A moment bootstrap for the Hubbard model on a two-dimensional net with hexagons and four sites per cell at n = 1

Spin-½ electrons move on an infinite two-dimensional lattice with sites A, B, C and D in each cell. Each cell's bonds, with the far end's cell offset in brackets, are of two types:
  α: A–D, C–D, B–A(1,0), B–C(1,1)
  β: B–D, D–B(0,1)
Coordination numbers are 2 for A and C, and 4 for B and D.

  H = −Σ_bonds t T_ij + Σ_sites (U/2) q_i²,

with T_ij = Σ_σ (c†_iσ c_jσ + h.c.) and q_i = n_i − 1. Here t = 1 and U = 10. There is n = 1 electron per site, and e is the ground-state energy per site. Which families of operators raise the lower bound on e most?

Bounds on e are rounded outwards (lower ones down, upper ones up). Gaps and percentages come from the rounded bounds.

For any operators O_a, the matrix ⟨O_a† O_b⟩ is positive semidefinite. The expectation values (moments) of a ground state averaged over the symmetries of H, particle–hole included, obey this. So the least energy of all symmetric moments that do, and that have the given density, is a lower bound, which a sum of squares certifies. Sites are named by position, so B10 is site B of cell (1,0). The equations of motion
  [c↑(A10), H] = −[c↑(B00) + c↑(D10)] + 10(n↓(A10) − ½) c↑(A10),
  [c↑(B01), H] = −[c↑(D00) + c↑(D01) + c↑(A11) + c↑(C12)] + 10(n↓(B01) − ½) c↑(B01)
suggest which O to try.

Positive density matrices on single bonds, kept throughout, give e ≥ −1.4052. At that optimum the amplitudes g = ⟨c†_i↑ c_j↑⟩ around site B have Σg² = 4 × 0.384² ≈ 0.590, above Pauli's limit ⟨n↑⟩(1 − ⟨n↑⟩) = 0.500 × 0.500 ≈ 0.250. Operators are taken from windows: those of radius 0 to 2, counted in bonds, around the sites B00 D00 hold 2, 8 and 18 sites. Taking as O every c_i and c†_i in the largest window gives −1.1466. That optimum has Σg² = 4 × 0.244² ≈ 0.238. The site is empty, spin up, spin down or doubly occupied with probabilities 0.032, 0.468, 0.468 and 0.032, for which Cauchy–Schwarz allows 0.468(√0.032 + √0.032)² ≈ 0.060, so no state has these moments. Adding b_iσ = (2n_i,−σ − 1)c_iσ gives −0.5110. With windows of radius 0, 1 and 2 this bound is −1.4052, −0.6104 and −0.5110.

Upper bounds come from trial states. Uncorrelated sites, filled at random so as to minimize just the on-site terms, have energy 0. A Hartree–Fock state in a doubled cell (local spins up to 0.48, hardly any net spin) gives e ≤ −0.2931. Separate strips holding 8/9 of the bonds, in matrix-product states of bond dimension 120, give e ≤ −0.3176. A gap is the distance from a lower bound to −0.3176, relative to the energy 0.3176 gained over the uncorrelated sites.

Each round now tries every remaining family and keeps the best. One-site operators fill the window of radius 2, and the others that of radius 1, which has 7 bonds. Here a pair i, j is a bond; l is two bonds from i; S is the spin. Adjoints and all spin components are included. The 4-site ρ is the density matrix of the sites A00 B00 C00 D00. A ground state also has ⟨[H, O]⟩ = 0, which is tried for number-conserving O of low degree whose equation needs no new moments. Each entry is the rise of the rounded lower bound, in percent of the distance 0.1934 from −0.5110 to the upper bound, and 0 stands for anything under 0.05.
family | new moments at first | round 1 | round 2 | round 3 | round 4 | round 5 | round 6
{n_i, n_i², S_i, c†_i c_j} | 161 | 0 | 0 | 0.2 | 0 | 0.2 | 0.1
{c_i c_i, c_i c_j} | 51 | 0 | 0 | 0 | 0 | 0.1 | 0
q_i c_j | 84 | 11.2 | 0.5 | 0.4 | 0.8 | 1.5 | kept
S_i c_j | 96 | 36.4 | kept | kept | kept | kept | kept
c†_i c_j c_j | 82 | 1.3 | 0.4 | 0.3 | 1.2 | kept | kept
S_i S_j | 26 | 0 | 0 | 0 | 0 | 0 | 0
q_i q_j | 14 | 0 | 0 | 0 | 0 | 0 | 0
c†_i c_l | 120 | 0 | 0 | 0 | 0 | 0 | 0
q_i c_l | 193 | 0 | 0.1 | 0 | 0 | 0.2 | 0.3
S_i c_l | 271 | 4.5 | 9.9 | kept | kept | kept | kept
4-site ρ | 444 | 5.0 | 4.6 | 0.5 | kept | kept | kept
⟨[H, O]⟩ = 0 | 0 | 0 | 0.4 | 0 | 0.6 | 0.6 | 1.9
Once S_i c_j is in, the gain from S_i c_l grows from 4.5% to 9.9%. Once q_i c_j is in, the gain from ⟨[H, O]⟩ = 0 grows from 0.6% to 1.9%. Most of what q_i c_j offered in round 1 is also supplied by S_i c_j. Most of what 4-site ρ offered in round 2 is also supplied by S_i c_l.

In the ladder each row adds to those above it. The last columns are some uncertified means at one optimum. Sums and limits use their unrounded values.
added | moments | largest matrix | seconds for this solve alone | lower bound | gap | q_i² on A and C | q_i² on B and D | T_ij on α | T_ij on β | S_i·S_j on β | Σg² | its Cauchy–Schwarz limit
bonds only | 14 | 4 | <0.1 | −1.4052 | 342% | 0.180 | 0.180 | 1.537 | 1.537 | −0.615 | 0.590 | 0.148
c_i | 31 | 18 | <0.1 | −1.1466 | 261% | 0.064 | 0.064 | 0.977 | 0.977 | −0.702 | 0.238 | 0.060
b_i | 69 | 36 | <0.1 | −0.5110 | 61% | 0.054 | 0.101 | 0.618 | 0.560 | −0.439 | 0.087 | 0.090
S_i c_j | 165 | 50 | <0.1 | −0.4406 | 39% | 0.054 | 0.109 | 0.591 | 0.511 | −0.285 | 0.076 | 0.097
S_i c_l | 480 | 74 | 0.3 | −0.4214 | 33% | 0.051 | 0.103 | 0.566 | 0.482 | −0.240 | 0.069 | 0.093
4-site ρ | 894 | 74 | 1 | −0.4205 | 32% | 0.051 | 0.104 | 0.566 | 0.484 | −0.236 | 0.069 | 0.093
c†_i c_j c_j | 1005 | 88 | 1 | −0.4182 | 32% | 0.051 | 0.103 | 0.563 | 0.482 | −0.238 | 0.069 | 0.092
q_i c_j | 1132 | 102 | 1 | −0.4153 | 31% | 0.052 | 0.102 | 0.561 | 0.475 | −0.238 | 0.068 | 0.091
⟨[H, O]⟩ = 0 | 1132 | 102 | 2 | −0.4116 | 30% | 0.054 | 0.102 | 0.560 | 0.484 | −0.230 | 0.069 | 0.092
all the others at once | 1885 | 126 | 5 | −0.4103 | 29% | 0.054 | 0.102 | 0.560 | 0.482 | −0.227 | 0.068 | 0.092
A spin with four neighbours has Σ_j S_i·S_j ≥ −1.5. In the row 'b_i', site B holds a spin with probability 0.900, which allows −1.350, yet the sum is −1.970. The later rows respect this to 0.01 at that site.

From the bound −0.4116 after round 6, leaving out c_i costs 0.0883; b_i costs 0.0801; S_i c_j costs 0.0383; S_i c_l costs 0.0089; c†_i c_j c_j costs 0.0063; q_i c_j costs 0.0055; ⟨[H, O]⟩ = 0 costs 0.0037; 4-site ρ costs 0.0025.

The gap 0.0927 of the best bound splits among the terms of H by the difference of their uncertified means:
term | coefficient per site | mean in the bound | in the best trial state | part of the gap
q_i² on A and C | 2.5 | 0.0543 | 0.0446 | −0.024
q_i² on B and D | 2.5 | 0.1020 | 0.0733 | −0.072
T_ij on α bonds | −1 | 0.5598 | 0.4513 | 0.109
T_ij on β bonds | −0.5 | 0.4822 | 0.3220 | 0.080

Result: −0.4103 ≤ e ≤ −0.3176, a gap of 29%. The best mean-field energy found, −0.2931, is too high by 0.0245 to 0.1172.